A sum of squares for a compass model on an infinite decorated chain of three sites per cell

Each site has a spin ½ with Pauli matrices X, Y, Z, and a string is a product of these. H is the sum of h over all shifts of the site numbers by multiples of 3. Enclose the ground-state energy per cell, e₀, for
  (a) h = −Y₁Y₂ − Z₁Z₄ − X₂X₃ − X₂X₄ − Z₂Z₅ − Z₃Z₅
  (b) h = 2Y₁Y₂ + 2Z₁Z₄ + 2Z₂Z₃ + 3X₂X₄ + 3X₂X₅ + 2Z₃Z₅
  (c) h = −Y₁Y₂ − Z₁Z₄ − Z₂Z₃ − X₂X₄ − Z₂Z₅ − X₃X₅

Bounds are rounded outwards (lower ones down, upper ones up). Unless stated otherwise, percentages come from the rounded numbers as printed.

(a) Giving each term its own lowest eigenvalue, e₀ ≥ −6. The aim is to write the energy as a constant plus squares A†A, whose means cannot be negative. H is unchanged by shifts. Average the ground state over them, and write ≃ between operators that then have equal means. In A†A, two strings with real coefficients leave a cross term only if they commute, and a relative factor i reverses that. Take
  A₁ = 4 − Y₁Y₂ − 2Z₁Z₄ − 2X₂X₄ − Z₂Z₃
    A₁² = 26 − 8Y₁Y₂ − 16Z₁Z₄ − 16X₂X₄ − 8Z₂Z₃ + 4Z₁Z₂Z₃Z₄
  A₂ = 4 − 2Z₂Z₅ − 2Z₃Z₅ − Y₄Y₅ − 2X₅X₆
    A₂² = 29 − 16Z₂Z₅ − 16Z₃Z₅ − 8Y₄Y₅ − 16X₅X₆ + 8Z₂Z₃ ≃ 29 − 16Z₂Z₅ − 16Z₃Z₅ − 8Y₁Y₂ − 16X₂X₃ + 8Z₂Z₃
Let W = A₁² + A₂², and compare it with the energy term by term:
operator | coefficient in W | in 16h
Y₁Y₂ | −8 − 8 = −16 | −16
Z₁Z₄ | −16 | −16
X₂X₃ | −16 | −16
X₂X₄ | −16 | −16
Z₂Z₅ | −16 | −16
Z₃Z₅ | −16 | −16
Z₂Z₃ | −8 + 8 = 0 | 0
Z₁Z₂Z₃Z₄ | 4 | 0
1 | 26 + 29 = 55 | 0
So 16h ≃ W − 55 − 4Z₁Z₂Z₃Z₄. As ⟨W⟩ ≥ 0 and no string's mean exceeds 1 in size, e₀ ≥ (−55 − 4)/16 = −59/16 = −3.6875.

For an upper bound, take these blocks side by side (unnormalized, with Z = 1 on ↑), repeated every six sites:
  7|↑↑⟩ + |↓↓⟩ on sites 2 and 3, with ⟨X₂⟩ = ⟨Y₂⟩ = 0, ⟨Z₂⟩ = ⟨Z₃⟩ = 24/25, ⟨X₂X₃⟩ = 7/25
  |↑↑⟩ on sites 4 and 7, with ⟨X₄⟩ = ⟨Y₄⟩ = ⟨X₇⟩ = ⟨Y₇⟩ = 0, ⟨Z₄⟩ = ⟨Z₇⟩ = ⟨Z₄Z₇⟩ = 1
  7|↑↑⟩ + |↓↓⟩ on sites 5 and 6, with ⟨X₅⟩ = ⟨Y₅⟩ = 0, ⟨Z₅⟩ = ⟨Z₆⟩ = 24/25, ⟨X₅X₆⟩ = 7/25
A term's mean is the product of its parts' means in the blocks. The terms of h and of its shift by 3 give e₀ ≤ [−1 − 7/25 − (24/25)·(24/25) − (24/25)·(24/25) − 1 − 7/25 − (24/25)·(24/25) − (24/25)·(24/25)]/2 = −3.1232.

Hence −3.6875 ≤ e₀ ≤ −3.1232, a gap of 18% of the trial energy's depth below the spectrum's mean (at 0). A ring of 12 sites gives −3.346 (uncertified). Of the unrounded lower bound's slack in that ring, in shares rounded to add up, the squares in turn hold 47%, 50%, and the leftover terms 3%.

(b) Term by term, e₀ ≥ −14. Average as before. Take
  A₁ = 4 + Y₁Y₂ + 2Z₁Z₄ + 3X₂X₄ − iY₂Z₃X₄
    A₁†A₁ = 31 + 8Y₁Y₂ + 16Z₁Z₄ + 24X₂X₄ + 4Z₁Y₂Z₃Y₄ + 6Z₂Z₃
  A₂ = 5 + 5Z₂Z₃ + 4X₂X₅ − iY₁X₂Z₃ + 2iZ₁X₂Y₄
    A₂†A₂ = 71 + 50Z₂Z₃ + 40X₂X₅ + 10Y₁Y₂ − 20Z₁Y₂Z₃Y₄
  A₃ = 3Y₄ + 10Y₅ + 8iZ₃X₅ − 8iX₂Z₅
    A₃†A₃ = 237 + 60Y₄Y₅ + 160Z₃Z₅ + 160X₂X₅ ≃ 237 + 60Y₁Y₂ + 160Z₃Z₅ + 160X₂X₅
Let W = 10A₁†A₁ + 2A₂†A₂ + A₃†A₃:
operator | in W | in 80h
Y₁Y₂ | 10·8 + 2·10 + 60 = 160 | 160
Z₁Z₄ | 10·16 = 160 | 160
Z₂Z₃ | 10·6 + 2·50 = 160 | 160
X₂X₄ | 10·24 = 240 | 240
X₂X₅ | 2·40 + 160 = 240 | 240
Z₃Z₅ | 160 | 160
Z₁Y₂Z₃Y₄ | 10·4 + 2·(−20) = 0 | 0
1 | 10·31 + 2·71 + 237 = 689 | 0
So 80h ≃ W − 689. As ⟨W⟩ ≥ 0, e₀ ≥ −8.6125.

For an upper bound, take these blocks side by side, repeated every six sites:
  3|↑⟩ − |↓⟩ on site 1, with ⟨X₁⟩ = −3/5, ⟨Y₁⟩ = 0, ⟨Z₁⟩ = 4/5
  |↑↑↑⟩ + 2|↑↑↓⟩ + 2|↑↓↑⟩ + 3|↑↓↓⟩ − 2|↓↑↑⟩ − 2|↓↑↓⟩ − 3|↓↓↑⟩ − 7|↓↓↓⟩ on sites 2, 4 and 5, with ⟨X₂⟩ = −11/14, ⟨Y₂⟩ = 0, ⟨Z₂⟩ = ⟨Z₅⟩ = −4/7, ⟨Z₄⟩ = ⟨X₂X₅⟩ = −29/42, ⟨X₅⟩ = 11/14, ⟨X₂X₄⟩ = −9/14, ⟨Y₄Y₅⟩ = −1/6
  |↑⟩ on site 3, with ⟨Z₃⟩ = 1
  |↑⟩ on site 6, with ⟨Z₆⟩ = 1
The terms of h and of its shift by 3 give e₀ ≤ [2·(4/5)·(−29/42) + 2·(−4/7) + 3·(−9/14) + 3·(−29/42) + 2·(−4/7) + 2·(−1/6) + 2·(−29/42)·(4/5) + 2·(−4/7) + 3·(11/14)·(−3/5) + 3·(11/14)·(−11/14) + 2·(−4/7)]/2 ≤ −7.1903.

Hence −8.6125 ≤ e₀ ≤ −7.1903, a gap of 20% of the trial energy's depth below the spectrum's mean (at 0). A ring of 12 sites gives −7.645. The squares hold 35%, 27%, 38%.

(c) Term by term, e₀ ≥ −6. Average as before. Take
  A₁ = 2 − 6Z₂Z₅ − iZ₂Y₄X₅ + 3iZ₂X₃Y₅ + 3Z₂Z₆
    A₁†A₁ = 59 − 24Z₂Z₅ + 12Z₂Z₆ − 12Y₄Y₅ − 36X₃X₅ − 36Z₅Z₆ ≃ 59 − 24Z₂Z₅ + 12Z₂Z₆ − 12Y₁Y₂ − 36X₃X₅ − 36Z₂Z₃
  A₂ = 6 − 2Y₁Y₂ − 3Z₁Z₄ − 3X₂X₄ − Z₂Z₅ − Z₂Z₆
    A₂² = 60 − 24Y₁Y₂ − 36Z₁Z₄ − 36X₂X₄ − 12Z₂Z₅ − 12Z₂Z₆ + 6Z₁Z₂Z₄Z₅ + 6Z₁Z₂Z₄Z₆ + 2Z₅Z₆ ≃ 60 − 24Y₁Y₂ − 36Z₁Z₄ − 36X₂X₄ − 12Z₂Z₅ − 12Z₂Z₆ + 6Z₁Z₂Z₄Z₅ + 6Z₁Z₂Z₄Z₆ + 2Z₂Z₃
Let W = A₁†A₁ + A₂²:
operator | in W | in 36h
Y₁Y₂ | −12 − 24 = −36 | −36
Z₁Z₄ | −36 | −36
Z₂Z₃ | −36 + 2 = −34 | −36
X₂X₄ | −36 | −36
Z₂Z₅ | −24 − 12 = −36 | −36
X₃X₅ | −36 | −36
Z₂Z₆ | 12 − 12 = 0 | 0
Z₁Z₂Z₄Z₅ | 6 | 0
Z₁Z₂Z₄Z₆ | 6 | 0
1 | 59 + 60 = 119 | 0
So 36h ≃ W − 119 − 2Z₂Z₃ − 6Z₁Z₂Z₄Z₅ − 6Z₁Z₂Z₄Z₆. Thus e₀ ≥ (−119 − 2 − 6 − 6)/36 = −133/36 ≥ −3.6945.

For an upper bound, take the state, repeated every three sites:
  |↑↓↑⟩ − |↓↑↑⟩ + 7|↓↓↓⟩ on sites 3, 4 and 5, with ⟨Z₃⟩ = ⟨Z₄⟩ = −49/51, ⟨X₄⟩ = ⟨X₅⟩ = 0, ⟨Z₅⟩ = −47/51, ⟨X₃X₅⟩ = ⟨Y₄Y₅⟩ = 14/51
This gives ⟨h⟩ = −14/51 − (−49/51)·(−49/51) − (−47/51)·(−49/51) − (−47/51)·(−47/51) − 14/51 = −8341/2601 ≤ −3.2068.

Hence −3.6945 ≤ e₀ ≤ −3.2068, a gap of 15% of the trial energy's depth below the spectrum's mean (at 0). A ring of 12 sites gives −3.346. The squares hold 33%, 51%, and the leftover terms 16%.